Three qubits on a chain with XX coupling, and one mode with transverse coupling

With Pauli matrices X, Y, Z and an untruncated oscillator a, in units of a's quantum,
H = 1.5(Z₁ + Z₂ + Z₃) + 0.25(X₁X₂ + X₂X₃) + a†a + (X₁ − X₂ + X₃)(a + a†).
Bound the ground energy E from below, by sums of squares and by constraints on the ground state's moments.

Bounds are rounded outwards (lower ones down, upper ones up). Gaps and percentages come from the printed numbers, unless stated otherwise.

H is real and commutes with Z₁Z₂Z₃(−1)^(a†a) and the relabelling (3 → 1, 1 → 3). A Ritz state with up to 30 quanta gives E ≤ −10.046564, which is S ≈ 5.53 below the uncoupled level at −4.521. Dropping the square A†A with A = X₁ − X₂ + X₃ + a leaves −3 + 1.5(Z₁ + Z₂ + Z₃) + 2.25(X₁X₂ + X₂X₃) − 2X₁X₃, so E ≥ −10.5115, a gap of 0.084 S.

Any other squares A†A may be dropped too, if what remains acts on the qubits alone. Letting A combine a, a† and qubit operators of the same symmetry gives −10.0813, closing 93% of that gap. Further terms in A, the best pair first, with the runners-up in brackets:
X₁X₃a and X₁X₃a†: −10.0563, 98% closed (in their place, the pair with Z₁Z₃a would reach about −10.0637 and that with Y₁Y₃a −10.0675).
Y₁Z₂Y₃a and Y₁Z₂Y₃a†: −10.0511, 99% closed (in their place, the pair with Z₁Z₂Z₃a would reach about −10.0511 and that with (Y₁Y₂Z₃a + Z₁Y₂Y₃a) −10.0520).

Pruned and rounded, such a certificate is H = R + Σ Qᵢⱼvᵢ†vⱼ, with Q positive semidefinite and given by its lower triangle:
v = (X₁ + X₃, X₂, X₁Z₃ + Z₁X₃, X₁X₂X₃, X₁Z₂Z₃ + Z₁Z₂X₃, Y₁X₂Y₃, Z₁X₂Z₃, a, a†, X₁X₃a, X₁X₃a†),
Q = [1.005; −0.042, 0.351; 0.25, −0.081, 0.107; −0.962, −0.287, −0.178, 1.232; −0.03, −0.03, 0.009, 0.056, 0.009; −0.02, 0, −0.082, 0.038, −0.03, 0.307; −0.02, −0.017, −0.071, 0.052, −0.026, 0.287, 0.272; 0.498, −0.045, 0.124, −0.453, −0.015, −0.02, −0.02, 0.261; −0.475, 0.011, −0.124, 0.462, 0.015, 0.011, 0.01, −0.236, 0.236; 0.502, 0.001, 0.124, −0.503, −0.015, 0.001, 0.001, 0.236, −0.236, 0.265; 0.475, −0.01, 0.124, −0.463, −0.015, −0.011, −0.01, 0.236, −0.236, 0.236, 0.238].
Expanding reproduces H's terms with oscillators, for example:
X₁a: 0.498 − 0.475 + 0.502 + 0.475 = 1
X₂a: −0.045 + 0.011 − 0.503 − 0.463 = −1
a†a: 0.261 + 0.236 + 0.265 + 0.238 = 1
iY₁a: 0.124 − 0.124 = 0
iY₁Z₂a: −0.015 + 0.015 = 0
X₁Z₃a: 0.124 − 0.124 = 0
X₁X₂X₃a: 0.001 − 0.01 − 0.453 + 0.462 = 0
X₁Z₂Z₃a: −0.015 + 0.015 = 0
Y₁X₂Y₃a: −0.02 + 0.011 − 0.001 + 0.01 = 0
Z₁X₂Z₃a: −0.001 + 0.011 − 0.02 + 0.01 = 0
What remains is R = −4.878 + Z₁ + Z₃ + 1.464Z₂ + 2.258(X₁X₂ + X₂X₃) + 0.164(Y₁Y₂ + Y₂Y₃) + 0.06(Z₁Z₂ + Z₂Z₃) − 0.39X₁X₃ − 0.128Y₁Y₃ + 0.11Z₁Z₃ + 0.326(X₁X₂Z₃ + Z₁X₂X₃) − 0.036Y₁Z₂Y₃, whose lowest eigenvalue gives E ≥ −10.192. This short version closes 69% of the first gap.

Allowing every A that is linear in the oscillator is the same as minimizing ⟨H⟩ over moments of degree 2 with all ⟨A†A⟩ ≥ 0, and gives −10.04723. An eigenstate also has ⟨[H, O]⟩ = 0, which that optimum violates. Of the most violated cases, these four gain most, with shares from unrounded bounds:
[H, X₁X₂a²] = 2(X₁a − X₂a) − 2X₁X₂X₃a − 2X₁X₂a² + 3i(X₁Y₂a² + Y₁X₂a²) has the mean 0.021. Imposed alone, it closes under 1% of what is left.
[H, X₁X₃a²] = −2(X₁a + X₃a) + 2X₁X₂X₃a − 2X₁X₃a² + 3i(X₁Y₃a² + Y₁X₃a²) has the mean −0.021. Imposed alone, it closes under 1% of what is left.
[H, X₁X₂X₃a] = −X₁X₂ + X₁X₃ − X₂X₃ − X₁X₂X₃a + 3i(X₁X₂Y₃a + X₁Y₂X₃a + Y₁X₂X₃a) has the mean 0.0033. Imposed alone, it closes under 1% of what is left.
[H, X₂a] = 1 − X₁X₂ − X₂X₃ − X₂a + 3iY₂a has the mean −0.0015. Imposed alone, it closes under 1% of what is left.
A ground state has ⟨O†[H, O]⟩ ≥ 0 as well, since O cannot lower its energy. One case limits the fourth moment:
O = a²: ⟨2(X₁a†²a − X₂a†²a + X₃a†²a) + 2a†²a²⟩ ≤ 0.

In the table O runs over the products whose commutator fits the degree, and ⟨Oᵢ†[H, Oⱼ]⟩ is a positive matrix. A row keeps the bound from a subset of its constraints if that came out higher.
constraints | moments | lower bound | gap/S | time
degree 2: squares | 67 | −10.04723 | 1.2e-4 | 10 ms
and [H, O] | 67 | −10.04683 | 4.8e-5 | 20 ms
and O†[H, O] | 67 | −10.04683* | 4.8e-5 | 0.1 s
degree 4: squares alone | 161 | −10.04723 | 1.2e-4 | 90 ms
and O†[H, O] for O = a² | 161 | −10.04716 | 1.1e-4 | 80 ms
and [H, O] | 161 | −10.046633 | 1.2e-5 | 0.1 s
and O†[H, O] | 161 | −10.046633* | 1.2e-5 | 2 s
*Proved, but the solver was too inaccurate to tell whether these constraints give more.
Squares of degree 4 alone gain nothing, as their quartic terms cannot cancel. The solver's residuals are bounded with the ground state's ‖aᵏψ‖ ≤ 3ᵏ, which follows from taking those powers for O. Maximizing ⟨H⟩ under the last row's constraints gives E ≤ −10.0425 with no trial state.

With ⟨H⟩ held below the Ritz bound, the sixth row encloses these moments of the equal mixture of ground states:
moment | first row's optimum (uncertified) | proved
⟨Z₁⟩ | −0.247 | [−0.2464, −0.2460]
⟨Z₂⟩ | −0.237 | [−0.2371, −0.2368]
⟨X₁X₂⟩ | −0.940 | [−0.9404, −0.9402]
⟨X₁a⟩ | −2.820 | [−2.822, −2.819]
⟨X₂a⟩ | 2.826 | [2.826, 2.828]
⟨a²⟩ | 8.466 | [8.466, 8.470]
⟨a†a⟩ | 8.451 | [8.450, 8.457]